Zero-point energy of ⁷⁴Ge¹⁶O⁻ from local energies

The ²Π state of ⁷⁴Ge¹⁶O⁻, not rotating and with electron spin ignored, is modelled in cm⁻¹ on the whole line by

H = −4.628 d²/dx² + V, V = 36860y² + 500y³ + 2200y⁴, y = 1 − e⁻ˣ < 1.

Here x = 1.9(r − 1.702) for a bond length r in Å, and the reduced mass 13.15 u gives the kinetic coefficient K = 4.628. V was fitted to CCSD(T)/def2-TZVPPD energies from 1.50 to 2.01 Å (rms error 3 cm⁻¹ about its unrounded minimum) and made to keep a single well outside that range; the rounded numbers define H.

Enclose the lowest eigenvalue E₀, and test the spectroscopic formulas for ⁷⁴Ge¹⁶O⁻ against it. All claims are about this model, not about experiment.

Bounds, including any figure marked "at least", are rounded outwards (lower ones down, upper ones up). Slacks and percentages come from the printed numbers.

Expanding, V = 36860(x² − 0.9864x³ + 0.6227x⁴ + …). Perturbation theory then gives levels Y₀₀ + ωₑ(v + ½) − ωₑxₑ(v + ½)², with ωₑ = 2√(4.628·36860) = 826.046197, ωₑxₑ = 4.121094 and Dunham's constant Y₀₀ = 0.095550.

A Morse curve D(y − η)² has levels (2v + 1)√(KD)(1 − η) − K(v + ½)². With D = 36859 and η = −4.3×10⁻⁵, V minus that curve is about −6.815×10⁻⁵ − 3.17y + y² + 500y³ + 2200y⁴, which is at least −0.09 (lowest at y = 0.041). So

E₀ ≥ √(4.628·36859)·1.000043 − 4.628/4 − 0.09 ≥ 411.78.

For A = d/dx + W(y), H = K A†A + U with U = V − KW² + K(1 − y)dW/dy, so E₀ ≥ min U. A linear W repeats the Morse comparison. A term wy² in W would cancel the 500y³ at w ≈ 0.605, and keeps U bounded below for |w| < √(2200/4.628) = 21.8. Take

W = −0.49323 + 89.27y + 0.6y²,
U ≈ 412.016 − 0.04034y − 23.96y² + 4.23y³ + 2198y⁴.

U has minima 411.952 at y = −0.074 and 411.949 at y = 0.074, so E₀ ≥ 411.94. That removes 52% of the Morse bound's slack. It is still 0.15 under the best upper bound below, 412.0874204. In an uncertified grid solution the discarded K⟨A†A⟩ accounts for 0.00013 cm⁻¹, and the rest is the mean of U above the bound.

From above, take φ = exp(−88.81x − 89.3e⁻ˣ). Integrating by parts, 178.6⟨yⁿ⁺¹⟩ = (0.98 − n)⟨yⁿ⟩ + n⟨yⁿ⁻¹⟩, so ⟨y⟩ = 0.005487, ⟨y²⟩ = 0.00559848968, ⟨y³⟩ = 2.9472×10⁻⁵ and ⟨y⁴⟩ = 9.37062×10⁻⁵. The kinetic energy is 4.628·88.81/2, and

E₀ ≤ ⟨H⟩ ≈ 205.506340 + 206.360330 + 0.014736 + 0.206154, at most 412.08756.

The local energy Hφ/φ ≈ 412.169 − 8.266y − 45.94y² + 500y³ + 2200y⁴ has variance σ² = 0.31103. Also V ≥ 36900(y + 0.0001)² − 1, which puts E₁ above 1228. Temple's inequality, E₀ ≥ ⟨H⟩ − σ²/(E₁ − ⟨H⟩), then lowers ⟨H⟩ by 0.31103/(1228 − 412.08756) ≈ 0.000381, to E₀ ≥ 412.08717.

Now multiply φ by a polynomial F(y). Any positive ψ gives Barta's bound E₀ ≥ min Hψ/ψ, which is the factorization with W = −ψ′/ψ; a linear program chooses F for it. Temple's bound uses the F of lowest energy (Ritz's). Each slack is the distance below 412.0874204, relative to the anharmonic shift |E₀ − ωₑ/2| = 0.936.

degree ≤ | Barta | slack | Temple | slack | Ritz (upper) | time
0 | 411.50 | 63% | 412.08717 | 0.027% | 412.08756 | 200 ms
2 | 411.81 | 30% | 412.08717 | 0.027% | 412.08755 | 400 ms
4 | 411.92 | 18% | 412.0874160 | 0.00047% | 412.0874214 | 500 ms
6 | 412.0818 | 0.60% | 412.0874203 | 1.1×10⁻⁵% | 412.0874204 | 700 ms
8 | 412.08721 | 0.022% | 412.0874203 | 1.1×10⁻⁵% | 412.0874204 | 1.8 s

Barta's certificate for degree ≤ 6 is F = 1 + 0.003578y + 0.00944y² − 0.1863y³ − 0.81y⁴ − 0.548y⁵ + 0.532y⁶. Its local energy dips to 412.08218 at y = −0.149, 412.08185 at y = −0.015 and 412.08186 at y = 0.112, while φ has an rms width of 0.075 in y. Sturm's theorem shows that neither F nor (H − 412.0818)(Fφ)/φ has a root with y ≤ 1.

Barta's bound passes Temple's for φ alone at degree 8. For ⁷⁴Ge¹⁶O⁻ the best enclosure is 412.0874203 ≤ E₀ ≤ 412.0874204 cm⁻¹. Hence ωₑ/2 = 413.023 is too high by at least 0.93, ωₑ/2 − ωₑxₑ/4 = 411.9928 is too low by at least 0.094 and ωₑ/2 − ωₑxₑ/4 + Y₀₀ = 412.088375 is too high by at least 0.00095.

Gaps and ratios use the printed bounds unless stated. Intermediate decimals and uncertified values are each rounded from full precision. The final lower bound is the table's at degree 6, and the worked certificates are lower rungs.